Building Bazley's bound for ¹Σ⁺, ³Σ⁺ and ³Π in BeH₃⁵⁺ (line, R = 2.5 bohr)

Two electrons move in the continuum around fixed nuclei: Be, H(1), H(2) and H(3) lie on a line in that order, with spacing R, where R = 2.5. In atomic units Ĥ = h₁ + h₂ + 1/r₁₂, with h = −∇²/2 − 4/r_Be − 1/r_H(1) − 1/r_H(2) − 1/r_H(3). Energies omit the nuclear repulsion, 2·1/2.5 + 4/2.5 + 1/5 + 4/5 + 4/7.5 ≈ 3.933. The point group is C∞v, of whose rotations about the z axis only multiples of 45° are used to sort the states. In each of the sectors ¹Σ⁺ (totally symmetric), ³Σ⁺ and ³Π (transforming like x), the levels are E₀ ≤ E₁ ≤ …, with each multiplet counted once. Which configurations carry the lower bound on E₀?

Bounds are rounded outwards (lower ones down, upper ones up). Gaps and percentages come from the printed numbers.

The states of h below −1.02 are counted by the eigenvalues above 1 of its Birman–Schwinger kernel. Expanding that in 2600 Sturmians, with a bound on the rest, shows that eigenvalue number 30 is at most 0.99, so there are only 29: 11×σ + 6×π + 2×δ + φ. Gaussian orbitals |i⟩ approximate those, and 7×σ + 3×π + δ more, marked °, allow for correlation. Bounds on their residuals prove h ≥ Σ eᵢ|i⟩⟨i| − 1.02(1 − P), where P projects on all 44. These are the main ones used below, with their radius about the centre of charge, their mean inverse distance from each kind of centre (which shows where they sit) and their e:

orbital | √⟨r²⟩ | ⟨1/r_Be⟩ | ⟨1/r_H(1)⟩ | ⟨1/r_H(2)⟩ | ⟨1/r_H(3)⟩ | e
1σ | 2.18 | 4.00 | 0.40 | 0.20 | 0.13 | −8.739
2σ | 1.61 | 0.85 | 0.75 | 0.27 | 0.16 | −3.009
1π | 2.44 | 1.00 | 0.39 | 0.20 | 0.13 | −2.718
3σ | 3.10 | 1.02 | 0.31 | 0.18 | 0.12 | −2.602
4σ | 1.9 | 0.53 | 0.95 | 0.50 | 0.22 | −2.335
5σ | 3.2 | 0.29 | 0.53 | 0.95 | 0.42 | −1.986
2π | 2.4 | 0.45 | 0.52 | 0.29 | 0.17 | −1.764
6σ | 3.8 | 0.34 | 0.39 | 0.31 | 0.45 | −1.605
7σ | 4.3 | 0.29 | 0.31 | 0.43 | 0.65 | −1.545
3π | 3.9 | 0.46 | 0.28 | 0.18 | 0.13 | −1.432
4π | 3.4 | 0.31 | 0.35 | 0.41 | 0.25 | −1.375
8σ | 4.7 | 0.48 | 0.22 | 0.14 | 0.11 | −1.349
6π | 4.5 | 0.27 | 0.27 | 0.28 | 0.25 | −1.062
12σ° | 2.9 | 0.83 | 0.41 | 0.35 | 0.17 | −0.876
7π° | 3.5 | 0.78 | 0.33 | 0.18 | 0.13 | −0.726
13σ° | 4.0 | 0.83 | 0.29 | 0.18 | 0.12 | −0.637
9π° | 2.3 | 2.78 | 0.39 | 0.20 | 0.13 | 3.354
18σ° | 2.3 | 6.12 | 0.39 | 0.20 | 0.13 | 5.328

Without repulsion a configuration has its bare energy, the sum of its e. A state with an electron outside P is only known to lie above −8.739 − 1.02 = −9.759, a ceiling on every bound from these orbitals. Bazley's projection restores part of the repulsion: by Cauchy–Schwarz, 1/r₁₂ is at least the operator that is (Q r₁₂ Q)⁻¹ on a set Q of configurations and 0 elsewhere, so that replacement lowers every level. A bound is set either by an eigenvalue of the matrix inside Q or by something left outside. Q starts from the lowest configuration. Each later step adds the lowest one outside if that holds the bound down, and otherwise the one that gains most at that step. The first few give a certificate: with their bare energies D on a diagonal and a rounded matrix M ≥ Q r₁₂ Q, completing squares in D + M⁻¹ − x leaves as many negative ones as there are eigenvalues below x. That is done with the exact M⁻¹ and shown rounded, without terms under 0.0005, and rounding M and x can leave it a little below the table's row for the same configurations. The conclusions use each table's last row, and not these short certificates.

¹Σ⁺ has 18·19/2 (σ⊗σ) + 9·10/2 (π⊗π) + 3·4/2 (δ⊗δ) + 1·2/2 (φ⊗φ) = 223 configurations. From above, 128 correlated Gaussians give −15.1235, which leaves 2.3545 to recover from bare (1σ)².

added to Q | its bare energy | bound set by | E₀ ≥ | recovered
(1σ)² | −8.739 − 8.739 = −17.478 | Q's matrix | −15.649 | 77.7%
1σ 18σ° | −8.739 + 5.328 = −3.411 | Q's matrix | −15.603 | 79.6%
1σ 3σ | −8.739 − 2.602 = −11.341 | Q's matrix | −15.560 | 81.5%
1σ 13σ° | −8.739 − 0.637 = −9.376 | Q's matrix | −15.544 | 82.1%
1σ 8σ | −8.739 − 1.349 = −10.088 | Q's matrix | −15.517 | 83.3%
1σ 2σ | −8.739 − 3.009 = −11.748 | Q's matrix | −15.503 | 83.9%
(9π°)² | 3.354 + 3.354 = 6.708 | Q's matrix | −15.489 | 84.5%
all 223 |  | Q's matrix | −15.282 | 93.3%

For the first three, with x = −15.565:

rows of M | rows of M⁻¹, to four decimals | diagonal of D + M⁻¹ − x
0.548  −0.098  −0.123 | 1.9298  0.3384  0.1982 | 0.0168
−0.098  0.628  −0.118 | 0.3384  1.6773  0.1712 | 13.8313
−0.123  −0.118  1.399 | 0.1982  0.1712  0.7467 | 4.9707

The quadratic form is about 13.831(v₂ + 0.024v₁ + 0.012v₃)² + 4.969(v₃ + 0.039v₁)² + 0.0010v₁². Outside Q nothing is below 1σ 2σ at −11.748, so E₀ ≥ −15.565, against the table's −15.560.

³Σ⁺ has 18·17/2 (σ⊗σ) + 9·8/2 (π⊗π) + 3·2/2 (δ⊗δ) = 192 configurations. From above, 256 correlated Gaussians give −11.1049, which leaves 0.6431 to recover from bare 1σ 2σ.

added to Q | its bare energy | bound set by | E₀ ≥ | recovered
1σ 2σ | −8.739 − 3.009 = −11.748 | 1σ 3σ | −11.341 | 63.3%
1σ 3σ | −8.739 − 2.602 = −11.341 | Q's matrix | −11.151 | 92.8%
1σ 4σ | −8.739 − 2.335 = −11.074 | Q's matrix | −11.144 | 93.9%
1σ 12σ° | −8.739 − 0.876 = −9.615 | Q's matrix | −11.142 | 94.2%
1σ 7σ | −8.739 − 1.545 = −10.284 | Q's matrix | −11.139 | 94.7%
1σ 6σ | −8.739 − 1.605 = −10.344 | Q's matrix | −11.134 | 95.5%
2σ 3σ | −3.009 − 2.602 = −5.611 | Q's matrix | −11.133 | 95.6%
all 192 |  | Q's matrix | −11.114 | 98.6%

For the first three, with x = −11.145:

rows of M | rows of M⁻¹, to four decimals | diagonal of D + M⁻¹ − x
1.672  −0.090  −0.562 | 0.6425  0.0445  0.1250 | 0.0395
−0.090  1.442  −0.051 | 0.0445  0.6970  0.0208 | 0.5010
−0.562  −0.051  2.906 | 0.1250  0.0208  0.3687 | 0.4397

The quadratic form is about 0.501(v₂ + 0.089v₁ + 0.042v₃)² + 0.439(v₃ + 0.281v₁)² + 0.0010v₁². Outside Q nothing is below 1σ 5σ at −10.725, so E₀ ≥ −11.145, against the table's −11.144.

³Π has 18·9 (σ⊗π) + 9·3 (π⊗δ) + 3·1 (δ⊗φ) = 192 configurations. From above, 256 correlated Gaussians give −10.6232, which leaves 0.8338 to recover from bare 1σ 1π.

added to Q | its bare energy | bound set by | E₀ ≥ | recovered
1σ 1π | −8.739 − 2.718 = −11.457 | Q's matrix | −10.711 | 89.5%
1σ 3π | −8.739 − 1.432 = −10.171 | Q's matrix | −10.700 | 90.8%
1σ 7π° | −8.739 − 0.726 = −9.465 | Q's matrix | −10.688 | 92.2%
1σ 9π° | −8.739 + 3.354 = −5.385 | Q's matrix | −10.683 | 92.8%
1σ 2π | −8.739 − 1.764 = −10.503 | Q's matrix | −10.678 | 93.4%
1σ 4π | −8.739 − 1.375 = −10.114 | Q's matrix | −10.673 | 94.0%
1σ 6π | −8.739 − 1.062 = −9.801 | Q's matrix | −10.669 | 94.5%
all 192 |  | Q's matrix | −10.635 | 98.6%

For the first three, with x = −10.689:

rows of M | rows of M⁻¹, to four decimals | diagonal of D + M⁻¹ − x
1.341  −0.302  −0.204 | 0.7878  0.1123  0.1105 | 0.0198
−0.302  2.831  −0.723 | 0.1123  0.4018  0.1432 | 0.9198
−0.204  −0.723  2.189 | 0.1105  0.1432  0.5144 | 1.7384

The quadratic form is about 1.738(v₃ + 0.064v₁ + 0.082v₂)² + 0.908(v₂ + 0.114v₁)² + 0.0011v₁². Outside Q nothing is below 1σ 2π at −10.503, so E₀ ≥ −10.689, against the table's −10.688.

Taking out of the full Q every configuration with an orbital of one symmetry lowers the bounds by:

orbitals | ¹Σ⁺ | ³Σ⁺ | ³Π
σ | 2.196 (to bare (1σ)²) | 0.634 (to bare 1σ 2σ) | 0.822 (to bare 1σ 1π)
π | 0.070 | 0.004 | 0.822 (to bare 1σ 1π)
δ | under 0.001 | under 0.001 | 0.008
φ | under 0.001 | unused | under 0.001

The full bounds took 160 s. In the vector that attains each (uncertified), the slack comes from the projected repulsion and from replacing h by e. Those two parts reach from the unrounded bound up to that vector's own true energy, and so need not add up to the gap to the Gaussians' upper bound. That gap is also given relative to the ionization energy (the ion's ground energy, from a separate trial function, less this level's upper bound: −8.734 + 15.123 = 6.389 for ¹Σ⁺, −8.734 + 11.104 = 2.370 for ³Σ⁺, −8.734 + 10.623 = 1.889 for ³Π).

sector | leading weights | true − projected repulsion | ⟨h₁ + h₂⟩ − bare | gap
¹Σ⁺ | (1σ)² 0.988, 1σ 3σ 0.0038, 1σ 2σ 0.0024 | 2.2542 − 2.0988 = 0.1554 | 0.0166 | 0.1585 (2.5%)
³Σ⁺ | 1σ 2σ 0.875, 1σ 4σ 0.113, 1σ 3σ 0.0050 | 0.5463 − 0.5445 = 0.0018 | 0.0080 | 0.0091 (0.38%)
³Π | 1σ 1π 0.934, 1σ 2π 0.035, 1σ 3π 0.018 | 0.7461 − 0.7411 = 0.0050 | 0.0102 | 0.0118 (0.62%)